Three Coulomb attractions of strengths 1, 3 and 6 between masses 1, 6 and 6

In the 3D continuum (ħ = 1), three particles with masses 1, 6 and 6 have
H = p₁²/2 + p₂²/12 + p₃²/12 − 1/r₁₂ − 3/r₁₃ − 6/r₂₃.
E is the bottom of the spectrum at zero total momentum, with no exchange symmetry imposed.

Final and intermediate bounds are rounded outwards (lower ones down, upper ones up), with their coefficients rounded in the safe direction and the minima after the result to the nearest. Gaps come from the printed bounds.

1. Pairs. If the momentum k is conjugate to a separation r, then ak² − g/r is a hydrogen atom, so at least −g²/(4a). A sum of such terms is at least the sum of their minima. If each particle splits its kinetic energy equally among its pairs, they get a = 7/24, 7/24, 1/12, and E ≥ −(1/(7/24) + 9/(7/24) + 36/(1/12))/4 = −816/7 ≥ −116.58.

2. Pairs at zero total momentum. Each of these momenta is conjugate to its pair's separation, and is squared using p₁ + p₂ + p₃ = 0:
k₁₂ = p₁, k₁₂² = p₁²
k₁₃ = 0.98p₁ − p₃/50, k₁₃² = 0.98p₁² − 0.0196p₂² + p₃²/50
k₂₃ = 0.55p₂ − 0.45p₃, k₂₃² = −0.2475p₁² + 0.55p₂² + 0.45p₃²
The kinetic energy is at least 0.131k₁₂² + 0.418k₁₃² + 0.166k₂₃², term by term:
p₁²: 0.131 + 0.98·0.418 − 0.2475·0.166 ≤ 1/2
p₂²: −0.0196·0.418 + 0.55·0.166 ≤ 1/12
p₃²: 0.02·0.418 + 0.45·0.166 ≤ 1/12
So E ≥ −(1/0.131 + 9/0.418 + 36/0.166)/4 ≥ −61.51.

3. Local energy. The positive ψ = exp(−6r₁₂/7 − 18r₁₃/7 − 18r₂₃) cancels every 1/r, and by Barta's inequality E is at least the least value of
Hψ/ψ = −3/7 − 27/7 − 54 − (108/49)·cos θ₁ − (18/7)·cos θ₂ − (54/7)·cos θ₃,
where θᵢ is the triangle's angle at i. With unit vectors eᵢ along the opposite sides, taken round the triangle, Σ wᵢ cos θᵢ = w₁w₂w₃(Σ 1/wᵢ² − |Σ eᵢ/wᵢ|²)/2. Dropping the square leaves ((54/7)·(18/7)/(108/49) + (54/7)·(108/49)/(18/7) + (18/7)·(108/49)/(54/7))/2 = 801/98. So E ≥ −66.46.

4. A trial state. Any state's mean energy bounds E from above. Put r₁₂ = x + y, r₁₃ = x + z, r₂₃ = y + z, with volume r₁₂r₁₃r₂₃ dx dy dz. For the weight exp(−αx − βy − γz), let Π = αβγ. In units of 1/Π³, the overlap (the integral of 1) is 2(α + β + γ)(αβ + αγ + βγ) − 4Π, and the integral of 1/r₁₂ is 2α²β² + (α + β + γ)Π. By parts, ψ = e^(−F) has ⟨p²⟩ = ⟨∇²F⟩/2. Take ψ = exp(−r₁₂/2 − r₁₃/2 − 5r₂₃).
ψ² has (α, β, γ) = (2, 11, 11), Π = 242 and overlap 2·24·165 − 4·242 = 6952. 1/r₁₂ gives 2·22² + 5808 = 6776, 1/r₁₃ gives 2·22² + 5808 = 6776 and 1/r₂₃ gives 2·121² + 5808 = 35090.
Then p₁² gives (1/2)·6776 + (1/2)·6776 = 6776, p₂² gives (1/2)·6776 + 5·35090 = 178838 and p₃² gives (1/2)·6776 + 5·35090 = 178838. The kinetic energy is (1/2)·6776 + (1/12)·178838 + (1/12)·178838 = 99583/3 and the net attraction is 6776 + 3·6776 + 6·35090 = 237644.
Multiplying the exponents by λ gives ⟨H⟩ ≤ 4.7748λ² − 34.183λ. At λ ≈ 3.580, E ≤ −34.183²/(4·4.7748) ≤ −61.17.

Result: −61.51 ≤ E ≤ −61.17. Relative to the trial state's total binding, 61.17, the gaps are 90.6% (equal shares), 0.56% (tuned shares) and 8.6% (local energy). A large basis gives −61.20 (uncertified), 0.31 above the lower bound and 0.03 below the upper.

In the trial state at λ = 3.580, ⟨p₁²⟩ ≈ 12.492, ⟨p₂²⟩ ≈ 329.70 and ⟨p₃²⟩ ≈ 329.70. The pair terms of step 2 then average:
12: 0.131·12.492 − 3.4894 ≈ −1.85, against the minimum −1.91
13: 0.418·12.374 − 3·3.4894 ≈ −5.30, against the minimum −5.38
23: 0.166·326.61 − 6·18.070 ≈ −54.20, against the minimum −54.22

Second case. Three particles with masses 1, 6 and 6 have
H = p₁²/2 + p₂²/12 + p₃²/12 − 1/r₁₂ − 6/r₁₃ − 1/r₂₃.

1. Pairs. If each particle splits its kinetic energy equally among its pairs, they get a = 7/24, 7/24, 1/12, and E ≥ −(1/(7/24) + 36/(7/24) + 1/(1/12))/4 = −243/7 ≥ −34.72.

2. Pairs at zero total momentum.
k₁₂ = 0.4p₁ − 0.6p₂, k₁₂² = 0.4p₁² + 0.6p₂² − 0.24p₃²
k₁₃ = 5p₁/6 − p₃/6, k₁₃² = 5p₁²/6 − 5p₂²/36 + p₃²/6
k₂₃ = 0.8p₂ − p₃/5, k₂₃² = −0.16p₁² + 0.8p₂² + p₃²/5
The kinetic energy is at least 0.128k₁₂² + 0.558k₁₃² + 0.105k₂₃², term by term:
p₁²: 0.4·0.128 + (5/6)·0.558 − 0.16·0.105 ≤ 1/2
p₂²: 0.6·0.128 − (5/36)·0.558 + 0.8·0.105 ≤ 1/12
p₃²: −0.24·0.128 + (1/6)·0.558 + 0.2·0.105 ≤ 1/12
So E ≥ −(1/0.128 + 36/0.558 + 1/0.105)/4 ≥ −20.47.

3. Local energy. The positive ψ = exp(−6r₁₂/7 − 36r₁₃/7 − 3r₂₃) cancels every 1/r, and by Barta's inequality E is at least the least value of
Hψ/ψ = −3/7 − 108/7 − 3/2 − (216/49)·cos θ₁ − (3/7)·cos θ₂ − (18/7)·cos θ₃,
where θᵢ is the triangle's angle at i. With unit vectors eᵢ along the opposite sides, taken round the triangle, Σ wᵢ cos θᵢ = w₁w₂w₃(Σ 1/wᵢ² − |Σ eᵢ/wᵢ|²)/2. Here that vector's length is at least 7/3 − 49/216 − 7/18 ≥ 0, so the cosine terms are largest on a line with particle 2 in the middle, where they give 216/49 + 18/7 − 3/7 = 321/49. So E ≥ −23.91.

4. A trial state. Take ψ = exp(−r₁₂/2 − 5r₁₃/2 − 2r₂₃).
ψ² has (α, β, γ) = (6, 5, 9), Π = 270 and overlap 2·20·129 − 4·270 = 4080. 1/r₁₂ gives 2·30² + 5400 = 7200, 1/r₁₃ gives 2·54² + 5400 = 11232 and 1/r₂₃ gives 2·45² + 5400 = 9450.
Then p₁² gives (1/2)·7200 + (5/2)·11232 = 31680, p₂² gives (1/2)·7200 + 2·9450 = 22500 and p₃² gives (5/2)·11232 + 2·9450 = 46980. The kinetic energy is (1/2)·31680 + (1/12)·22500 + (1/12)·46980 = 21630 and the net attraction is 7200 + 6·11232 + 9450 = 84042.
Multiplying the exponents by λ gives ⟨H⟩ ≤ 5.3015λ² − 20.598λ. At λ ≈ 1.943, E ≤ −20.598²/(4·5.3015) ≤ −20.00.

Result: −20.47 ≤ E ≤ −20.00. Relative to the trial state's total binding, 20.00, the gaps are 73.6% (equal shares), 2.35% (tuned shares) and 19.55% (local energy). A large basis gives −20.05 (uncertified).

Since ⟨k²⟩ ≥ ⟨1/r⟩², step 2 also shows that the true ground state has Σ a(⟨1/r⟩ − g/(2a))² ≤ 20.47 − 20.00 = 0.47. Hence
⟨1/r₁₂⟩ lies within √(0.47/0.128) of 1/(2·0.128), so between 1.99 and 5.83; the trial state has 3.43.
⟨1/r₁₃⟩ lies within √(0.47/0.558) of 6/(2·0.558), so between 4.45 and 6.30; the trial state has 5.35.
⟨1/r₂₃⟩ lies within √(0.47/0.105) of 1/(2·0.105), so between 2.64 and 6.88; the trial state has 4.50.

Third case. Three particles with masses 1, 6 and 6 have
H = p₁²/2 + p₂²/12 + p₃²/12 − 1/r₁₂ − 6/r₁₃ − 4/r₂₃.

1. Pairs. If each particle splits its kinetic energy equally among its pairs, they get a = 7/24, 7/24, 1/12, and E ≥ −(1/(7/24) + 36/(7/24) + 16/(1/12))/4 = −558/7 ≥ −79.72.

2. Pairs at zero total momentum.
k₁₂ = 5p₁/6 − p₂/6, k₁₂² = 5p₁²/6 + p₂²/6 − 5p₃²/36
k₁₃ = 0.92p₁ − 0.08p₃, k₁₃² = 0.92p₁² − 0.0736p₂² + 0.08p₃²
k₂₃ = 2p₂/3 − p₃/3, k₂₃² = −2p₁²/9 + 2p₂²/3 + p₃²/3
The kinetic energy is at least 0.0805k₁₂² + 0.509k₁₃² + 0.161k₂₃², term by term:
p₁²: (5/6)·0.0805 + 0.92·0.509 − (2/9)·0.161 ≤ 1/2
p₂²: (1/6)·0.0805 − 0.0736·0.509 + (2/3)·0.161 ≤ 1/12
p₃²: −(5/36)·0.0805 + 0.08·0.509 + (1/3)·0.161 ≤ 1/12
So E ≥ −(1/0.0805 + 36/0.509 + 16/0.161)/4 ≥ −45.64.

3. Local energy. The positive ψ = exp(−6r₁₂/7 − 36r₁₃/7 − 12r₂₃) cancels every 1/r, and by Barta's inequality E is at least the least value of
Hψ/ψ = −3/7 − 108/7 − 24 − (216/49)·cos θ₁ − (12/7)·cos θ₂ − (72/7)·cos θ₃,
where θᵢ is the triangle's angle at i. With unit vectors eᵢ along the opposite sides, taken round the triangle, Σ wᵢ cos θᵢ = w₁w₂w₃(Σ 1/wᵢ² − |Σ eᵢ/wᵢ|²)/2. Here that vector's length is at least 7/12 − 7/72 − 49/216 ≥ 0, so the cosine terms are largest on a line with particle 2 in the middle, where they give 72/7 + 216/49 − 12/7 = 636/49. So E ≥ −52.84.

4. A trial state. Take ψ = exp(−r₁₂/2 − r₁₃ − 3r₂₃).
ψ² has (α, β, γ) = (3, 7, 8), Π = 168 and overlap 2·18·101 − 4·168 = 2964. 1/r₁₂ gives 2·21² + 3024 = 3906, 1/r₁₃ gives 2·24² + 3024 = 4176 and 1/r₂₃ gives 2·56² + 3024 = 9296.
Then p₁² gives (1/2)·3906 + 4176 = 6129, p₂² gives (1/2)·3906 + 3·9296 = 29841 and p₃² gives 4176 + 3·9296 = 32064. The kinetic energy is (1/2)·6129 + (1/12)·29841 + (1/12)·32064 = 32893/4 and the net attraction is 3906 + 6·4176 + 4·9296 = 66146.
Multiplying the exponents by λ gives ⟨H⟩ ≤ 2.7744λ² − 22.316λ. At λ ≈ 4.022, E ≤ −22.316²/(4·2.7744) ≤ −44.87.

Result: −45.64 ≤ E ≤ −44.87. Relative to the trial state's total binding, 44.87, the gaps are 77.7% (equal shares), 1.7% (tuned shares) and 17.8% (local energy). A large basis gives −44.99 (uncertified).

Since ⟨k²⟩ ≥ ⟨1/r⟩², step 2 also shows that the true ground state has Σ a(⟨1/r⟩ − g/(2a))² ≤ 45.64 − 44.87 = 0.77. Hence
⟨1/r₁₂⟩ lies within √(0.77/0.0805) of 1/(2·0.0805), so between 3.11 and 9.31; the trial state has 5.30.
⟨1/r₁₃⟩ lies within √(0.77/0.509) of 6/(2·0.509), so between 4.66 and 7.13; the trial state has 5.67.
⟨1/r₂₃⟩ lies within √(0.77/0.161) of 4/(2·0.161), so between 10.2 and 14.7; the trial state has 12.6.